Counting the levels of a harmonic trap with a Gaussian dimple

In the continuum in three dimensions, H = −½∇² + V(r) (ħ = 1, unit mass), with V(r) = r²/2 − 5e^(−0.5r²). For E = 10, 7 and 4, limit the number N(ℓ) of levels below E with angular momentum ℓ, and the total Σ(2ℓ + 1)N(ℓ).

Limits and their constants are rounded outwards to the digits shown (lower ones down, upper ones up), before being turned into whole counts. The tables' limits and the percentages come from the printed numbers.

In t = ln r, N(ℓ) counts the levels of −d²/dt² − q below −λ², where λ = ℓ + ½ and q = r²(E − V)/0.5. At E = 10, q = 20r² − r⁴ + 10r²e^(−0.5r²), which peaks at r ≈ 3.1 and vanishes at 4.47. As q ≤ 100.7 ≤ 10.5², only ℓ ≤ 9 can count (Hardy). Each nodal interval needs its own share of ∫q₊^p dt, where q₊ = max(q, 0) (Bargmann for p = 1, otherwise Glaser–Martin–Grosse–Thirring):
∫q₊ dt ≈ 109.9995, times 1/2, gives N ≤ 54.9998/λ
∫q₊² dt ≈ 7356.7, times 3/16, gives N ≤ 1380/λ³
∫q₊⁴ dt ≈ 5.0528×10⁷, times 945/8192, gives N ≤ 5829000/λ⁷
∫√q₊ dt ≈ 17.041, times 2/π, gives N ≤ 10.85, as V is monotonic (Calogero–Cohn)
Solvable wells in t, with y ∝ r^b, give both limits. Morse's c + A(2y − y²) has ⌈(√A − √(λ² − c))/|b| − ½⌉ levels. A negative count means none. Interval arithmetic proves:
(a) Aimed at ℓ = 0, y = (r/3.1)² allows q ≥ 100(2y − y²), so N ≥ ⌈4.500 − λ/2⌉.
(b) Aimed at ℓ = 6, y = (r/3.1)² allows q ≤ 16.14 + 86(2y − y²), so N ≤ ⌈4.137 − √(λ² − 16.14)/2⌉ for λ² > 16.14.
(c) Aimed at ℓ = 0, y = (r/3)^(3/2) allows q ≤ 110(2y − y²), so N ≤ ⌈6.493 − 2λ/3⌉.
The table has the three integral limits that depend on λ, which are to be rounded down, and the lettered ones, which are to be rounded up. Then come the range that all the limits prove, Calogero and Cohn's included, and the true N from a validated node count.
ℓ | p=1 | p=2 | p=4 | (a) | (b) | (c) | proved | N
0 | 109.9996 | 11100 | 747000000 | 4.25 | none | 6.16 | 5–7 | 5
1 | 36.7 | 409 | 342000 | 3.75 | none | 5.50 | 4–6 | 5
2 | 21.99992 | 88.4 | 9560 | 3.25 | none | 4.83 | 4–5 | 4
3 | 15.8 | 32.2 | 906 | 2.75 | none | 4.16 | 3–5 | 4
4 | 12.3 | 15.2 | 156 | 2.25 | 3.13 | 3.50 | 3–4 | 3
5 | 9.99997 | 8.30 | 38.3 | 1.75 | 2.26 | 2.83 | 2–3 | 2
6 | 8.47 | 5.03 | 11.9 | 1.25 | 1.59 | 2.16 | 2 | 2
7 | 7.34 | 3.28 | 4.37 | 0.75 | 0.98 | 1.50 | 1 | 1
8 | 6.48 | 2.25 | 1.82 | 0.25 | 0.40 | 0.83 | 1 | 1
9 | 5.79 | 1.61 | 0.84 | −0.25 | −0.16 | 0.16 | 0 | 0
The total, 175, is bracketed by 5 + 12 + 20 + 21 + 27 + 22 + 26 + 15 + 17 = 165 and 7 + 18 + 25 + 35 + 36 + 33 + 26 + 15 + 17 = 212. For ℓ ≤ 9, Bargmann alone allows 1040, and all the integrals 465. Numerically, as λ rises from ½, N drops at λ ≈ 1.81, 3.68, 5.48, 7.26 and 9.09. These have Σλ ≈ 27.32 and Σλ³ ≈ 1354, which are 50% and 98% of their Lieb–Thirring limits, 54.9998 and 1380.

At E = 7, q = 14r² − r⁴ + 10r²e^(−0.5r²), which peaks at r ≈ 2.6 and vanishes at 3.74. As q ≤ 51.28 ≤ 7.5², only ℓ ≤ 6 can count. The integrals are about 58.991, 2051.3, 3716700 and 12.569, so N ≤ 29.496/λ, 384.7/λ³, 428800/λ⁷ and 8.01.
(a) Aimed at ℓ = 0, y = (r/2.6)² allows q ≥ 51(2y − y²), so N ≥ ⌈3.070 − λ/2⌉.
(b) Aimed at ℓ = 4, y = (r/2.6)² allows q ≤ 8.79 + 45(2y − y²), so N ≤ ⌈2.855 − √(λ² − 8.79)/2⌉ for λ² > 8.79.
(c) Aimed at ℓ = 0, y = (r/2.6)^(3/2) allows q ≤ 52(2y − y²), so N ≤ ⌈4.308 − 2λ/3⌉.
ℓ | p=1 | p=2 | p=4 | (a) | (b) | (c) | proved | N
0 | 58.992 | 3080 | 54900000 | 2.82 | none | 3.98 | 3–4 | 4
1 | 19.7 | 114 | 25100 | 2.32 | none | 3.31 | 3–4 | 3
2 | 11.8 | 24.7 | 703 | 1.82 | none | 2.65 | 2–3 | 3
3 | 8.43 | 8.98 | 66.7 | 1.32 | 1.93 | 1.98 | 2 | 2
4 | 6.56 | 4.23 | 11.5 | 0.82 | 1.17 | 1.31 | 1–2 | 2
5 | 5.37 | 2.32 | 2.82 | 0.32 | 0.54 | 0.65 | 1 | 1
6 | 4.54 | 1.41 | 0.88 | −0.18 | −0.03 | −0.02 | 0 | 0
The total, 71, is bracketed by 3 + 9 + 10 + 14 + 9 + 11 = 56 and 4 + 12 + 15 + 14 + 18 + 11 = 74.

At E = 4, q = 8r² − r⁴ + 10r²e^(−0.5r²), which peaks at r ≈ 1.8 and vanishes at 2.86. As q ≤ 21.86 ≤ 5.5², only ℓ ≤ 4 can count. The integrals are about 25.825, 389.31, 130610 and 8.3259, so N ≤ 12.92/λ, 73.00/λ³, 15070/λ⁷ and 5.31.
(a) Aimed at ℓ = 3, y = (r/1.8)² allows q ≥ −0.19 + 22(2y − y²), so N ≥ ⌈1.845 − √(λ² + 0.19)/2⌉.
(b) Aimed at ℓ = 0, y = (r/1.9)² allows q ≥ 21(2y − y²), so N ≥ ⌈1.791 − λ/2⌉.
(c) Aimed at ℓ = 0, y = (r/1.9)^(3/2) allows q ≤ 23(2y − y²), so N ≤ ⌈2.698 − 2λ/3⌉.
ℓ | p=1 | p=2 | p=4 | (a) | (b) | (c) | proved | N
0 | 25.9 | 584 | 1930000 | 1.51 | 1.54 | 2.37 | 2–3 | 2
1 | 8.62 | 21.7 | 883 | 1.06 | 1.04 | 1.70 | 2 | 2
2 | 5.17 | 4.68 | 24.7 | 0.57 | 0.54 | 1.04 | 1–2 | 1
3 | 3.70 | 1.71 | 2.35 | 0.08 | 0.04 | 0.37 | 1 | 1
4 | 2.88 | 0.81 | 0.41 | −0.42 | −0.46 | −0.30 | 0 | 0
The total, 20, is bracketed by 2 + 6 + 5 + 7 = 20 and 3 + 6 + 10 + 7 = 26.